Temple and Lehmann bounds for a Cornell potential with a softened coupling for bottomonium in the p wave

In the continuum in three dimensions, H = −0.2∇² + V(r), in GeV and GeV⁻¹, for two quarks of mass 5, with V(r) = −0.6(1 − e^(−r))/r + 0.16r. Bound the lowest level E with ℓ = 1, using N-term polynomials in r times r² e^(−1.25r) or in r² times r² e^(−0.25r²) as reduced radial functions. Errors are relative to the kinetic energy.

Bounds are rounded outwards (lower ones down, upper ones up), and Temple's parameter ρ is rounded down. Errors and the gap come from the printed numbers.

Temple's bound, E ≥ ⟨H⟩ − σ²/(ρ − ⟨H⟩) with σ² = ⟨H²⟩ − ⟨H⟩², follows from (H − E)(H − ρ) ≥ 0. It needs a ρ above ⟨H⟩ and no higher than the rest of this sector's spectrum. Interval arithmetic shows V + 0.4/r² ≥ 1.0479 + 0.0165888/sinh²(0.24r) − 1.2192768 sech²(0.24r). That Pöschl–Teller potential, a constant plus 0.2[α²s(s − 1)/sinh²(αr) − α²b(b + 1) sech²(αr)] with α = 0.24, s = 1.8 and b = 9.8, adds 0.2[−α²(b − s − 2n)²] to that constant for n nodes. It therefore has its second level at 1.0479 + 0.2[−(0.24·6)²] ≈ 0.6332, so take ρ = 0.63. For reference, node counting gives 0.32842586 < E < 0.32842587, with a kinetic energy near 0.253. The tables give the N-term Ritz upper bound, that state's variance and Temple bound, and Lehmann's lower bound. Brackets give errors from the middle of the node count's interval.

For u = r² e^(−1.25r), Hu/u = 0.4/r − 0.3125 + 0.16r + 0.6e^(−r)/r. ⟨1/r⟩ = 5/8 = 0.625, ⟨r⟩ = 2 and ⟨e^(−r)/r⟩ = 3125/19208 ≈ 0.162693, so ⟨H⟩ ≈ 0.355116. The square is 0.16/r² − 0.25/r + 0.22565625 − 0.1r + 0.0256r² + 0.48e^(−r)/r² − 0.375e^(−r)/r + 0.192e^(−r) + 0.36e^(−2r)/r², so ⟨H²⟩ ≈ 0.0833333 − 0.1562500 + 0.2256563 − 0.2000000 + 0.1228800 + 0.0911079 − 0.0610097 + 0.0356994 + 0.0321502 ≈ 0.173567 and σ² ≈ 0.047460. Temple subtracts 0.047460/0.27488 ≈ 0.1727.
With u normalized and ru added, the matrices of 1, H and H² are S ≈ [[1, 2], [2, 4.8]], H ≈ [[0.355116, 0.654561], [0.654561, 1.80977]] and G ≈ [[0.173567, 0.194209], [0.194209, 0.765984]]. From the unrounded entries, Ritz's equation is λ² − 1.12011λ + 0.267786 ≈ 0. Lehmann's bound, the best Temple bound in the span, is the root below ρ of det(G − ρH − λ(H − ρS)), here λ² − 3.06289λ + 0.879336 ≈ 0.
N | Ritz | its σ² | its Temple bound | Lehmann
1 | 0.356 (11%) | 0.0475 | 0.182 (58%) | 0.182 (58%)
2 | 0.346 (6.9%) | 0.0189 | 0.279 (20%) | 0.3206 (3.1%)
3 | 0.3297 (0.50%) | 0.00142 | 0.3249 (1.4%) | 0.3264 (0.80%)
4 | 0.32908 (0.26%) | 0.00259 | 0.3204 (3.2%) | 0.3269 (0.60%)
6 | 0.328447 (0.0084%) | 0.0000308 | 0.328344 (0.032%) | 0.328366 (0.024%)
8 | 0.3284299 (0.0016%) | 0.0000228 | 0.328354 (0.028%) | 0.328402 (0.0094%)
At N = 8 (70 ms), the Ritz state's innermost 1% of probability carries 74% of σ², and its outermost 1% carries 12%. The node count's ρ = 0.644 would take Lehmann's bound to 0.328415 (0.0043%).

For u = r² e^(−0.25r²), Hu/u = −0.6/r + 0.5 + 0.16r − 0.05r² + 0.6e^(−r)/r. ⟨1/r⟩ = 2√2/(3√π) ≈ 0.5319230, ⟨r⟩ = 8√2/(3√π) ≈ 2.127692, ⟨r²⟩ = 5 and ⟨e^(−r)/r⟩ ≈ 0.1003424, so ⟨H⟩ ≈ 0.3314824. The square is 0.36/r² − 0.6/r + 0.058 + 0.22r − 0.0244r² − 0.016r³ + 0.0025r⁴ − 0.72e^(−r)/r² + 0.6e^(−r)/r + 0.192e^(−r) − 0.06r e^(−r) + 0.36e^(−2r)/r², so ⟨H²⟩ ≈ 0.12000000 − 0.31915382 + 0.05800000 + 0.46809228 − 0.12200000 − 0.20425845 + 0.08750000 − 0.05962287 + 0.06020547 + 0.02843254 − 0.01519702 + 0.01023011 ≈ 0.11222824 and σ² ≈ 0.0023477. Temple subtracts 0.0023477/0.29852 ≈ 0.007864.
Adding r²u gives S ≈ [[1, 5], [5, 35]], H ≈ [[0.331482, 1.66794], [1.66794, 15.0505]] and G ≈ [[0.112228, 0.573891], [0.573891, 7.44071]]. From the unrounded entries, Ritz's equation is λ² − 0.997301λ + 0.220696 ≈ 0. Lehmann's is λ² − 1.19701λ + 0.282716 ≈ 0.
N | Ritz | its σ² | its Temple bound | Lehmann
1 | 0.3315 (1.2%) | 0.00235 | 0.3236 (1.9%) | 0.3236 (1.9%)
2 | 0.33145 (1.2%) | 0.00232 | 0.3236 (1.9%) | 0.3237 (1.9%)
3 | 0.32877 (0.14%) | 0.000514 | 0.3270 (0.56%) | 0.3274 (0.41%)
4 | 0.328631 (0.081%) | 0.000348 | 0.32747 (0.38%) | 0.32754 (0.35%)
6 | 0.328462 (0.014%) | 0.0000951 | 0.32814 (0.11%) | 0.32816 (0.11%)
8 | 0.3284357 (0.0039%) | 0.0000362 | 0.32831 (0.046%) | 0.32831 (0.046%)
At N = 8 (1.4 s), the Ritz state's innermost 1% of probability carries 49% of σ², and its outermost 1% carries 9%.

With ρ = 0.63, the tables give at best 0.328402 ≤ E ≤ 0.3284299, a gap of 0.011%.